Electron capture from hydrogen (n = 4) into C⁵⁺ (n = 17)

An electron in ℝ³ has H = −½Δ − 6/r_A − 1/r_B in atomic units, with A and B fixed R apart. In ξ = (r_A+r_B)/R and η = (r_B−r_A)/R, the level 18vπ of CH⁶⁺ has axial angular momentum m = 1, one node in ξ and 15 nodes in η, and 19wπ has one more in η (the names are those of the united atom). How close do their energies E come for 130 ≤ R ≤ 170?

Bounds are rounded outwards (lower ones down, upper ones up). Percentages and the tables' bounds on the gap come from the printed numbers.

A's n = 17 parabolic state with n₁ = 1, n₂ = 14 has E ≈ −0.06228 − 1/R − 221/(4R²) − 2914/R³, and B's n = 4 state with n₂ = 1 has E ≈ −1/32 − 6/R + 720/R³. To order 1/R these uncertified curves meet at 5/(287/9248) = 161, and with all their terms at 143. Their combinations have 14 + 1 = 15 or 16 nodes in η.

With E = −2p²/R², 2r_Ar_B(H−E) is the sum of X = −∂(ξ²−1)∂ + 1/(ξ²−1) + p²(ξ²−1) − 7Rξ on ξ > 1 and Y = −∂(1−η²)∂ + 1/(1−η²) + p²(1−η²) − 5Rη on |η| < 1. Both levels use X's second eigenvalue α, with Y's 16th or 17th β. Those never coincide, so 18vπ and 19wπ can't cross. As α + β grows with p and vanishes at a level, the level is above a trial energy exactly when α + β > 0 there. On Laguerre and Legendre series, X and Y are diagonal plus a sum of squares. Dropping the squares beyond a cut gives exact floors under α and β, and zeroing the coefficients beyond it gives ceilings.
At R = 141.05 and p = 27.125, 18vπ has α ≤ −846.0 and β ≤ 845.9, so α + β ≤ −0.1, and 19wπ has α ≥ −846.01 and β ≥ 846.18, so α + β ≥ 0.17. In Y, 735.8(1−η²) − 705.3η crests at η = −0.48 with the value 904.8, 59.0 above 18vπ's β ≈ 845.8, so the electron has to tunnel from B to A.

At 141.05, cuts at N Laguerre and L Legendre terms give:
N | L | 18vπ | 19wπ | apart by at least | time
4 | 35 | [−0.0973, −0.0739] | [−0.0902, −0.0711] | overlap | 50 ms
5 | 38 | [−0.0753, −0.0739] | [−0.0741, −0.0731] | overlap | 50 ms
5 | 41 | [−0.07435, −0.07396] | [−0.07405, −0.07385] | overlap | 60 ms
5 | 45 | [−0.074059, −0.073985] | [−0.073995, −0.073934] | overlap | 60 ms
6 | 45 | [−0.0739911, −0.0739877] | [−0.0739401, −0.0739368] | 0.0000476 | 60 ms
7 | 49 | [−0.0739883, −0.0739882] | [−0.0739374, −0.0739372] | 0.0000508 | 60 ms

From 130 to 170 the two trade places. The last column has each one's probability (uncertified) of being on B's side of the crest in Y's potential.
R | 18vπ | 19wπ | gap ≤ | on B
130 | [−0.0777, −0.0776] | [−0.0759, −0.0758] | 0.0019 | 0.99, 0.02
140.5 | [−0.07415, −0.07414] | [−0.07404, −0.07403] | 0.00012 | 0.92, 0.08
140.9 | [−0.074026, −0.074025] | [−0.073968, −0.073967] | 5.9×10⁻⁵ | 0.71, 0.29
141.05 | [−0.07398825, −0.07398824] | [−0.07393730, −0.07393729] | 5.10×10⁻⁵ | 0.49, 0.51
141.3 | [−0.073939, −0.073938] | [−0.073875, −0.073874] | 6.5×10⁻⁵ | 0.17, 0.83
141.5 | [−0.073907, −0.073906] | [−0.073817, −0.073816] | 9.1×10⁻⁵ | 0.08, 0.92
170 | [−0.0710, −0.0709] | [−0.0666, −0.0665] | 0.0045 | <0.01, >0.99

A table says nothing between its rows, but the product RE falls as R grows, by the virial theorem. So on a stretch [x, y] the gap is at least (y × 19wπ's floor at y − x × 18vπ's ceiling at x)/y. For instance,
on [160, 170], (160×0.0718 − 170×0.0666)/170 ≥ 0.000976;
on [153.4, 160], (153.4×0.0724 − 160×0.0689)/160 ≥ 0.000513;
on [149.2, 153.4], (149.2×0.0729 − 153.4×0.0705)/153.4 ≥ 0.000404;
on [141.072, 141.128], (141.072×0.073983 − 141.128×0.07392)/141.128 ≥ 3.36×10⁻⁵;
on [141.017, 141.072], (141.017×0.073995 − 141.072×0.073933)/141.072 ≥ 3.31×10⁻⁵;
on [140.958, 141.017], (140.958×0.07401 − 141.017×0.073945)/141.017 ≥ 3.40×10⁻⁵;
on [130.4, 134.3], (130.4×0.0775 − 134.3×0.0751)/134.3 ≥ 0.000149;
on [130, 130.4], (130×0.0776 − 130.4×0.0758)/130.4 ≥ 0.00156.
30 stretches prove a gap of at least 3.00×10⁻⁵, 53 stretches (3.9 s) prove 4.70×10⁻⁵, and 92 stretches (7.5 s) prove 5.00×10⁻⁵. So the least gap is in [5.00×10⁻⁵, 5.10×10⁻⁵], which fixes it to 2.0%; its top end is 0.16% of hydrogen's n = 4 binding energy.

The slopes of the two series differ by 5/R² − 111/R³ − 10902/R⁴ = 0.000184 at R = 141. With that, Landau–Zener theory (no bound) gives even odds of capture in one passage at the radial speed π(5.10×10⁻⁵)²/(2 ln 2 × 0.000184) = 3.2×10⁻⁵.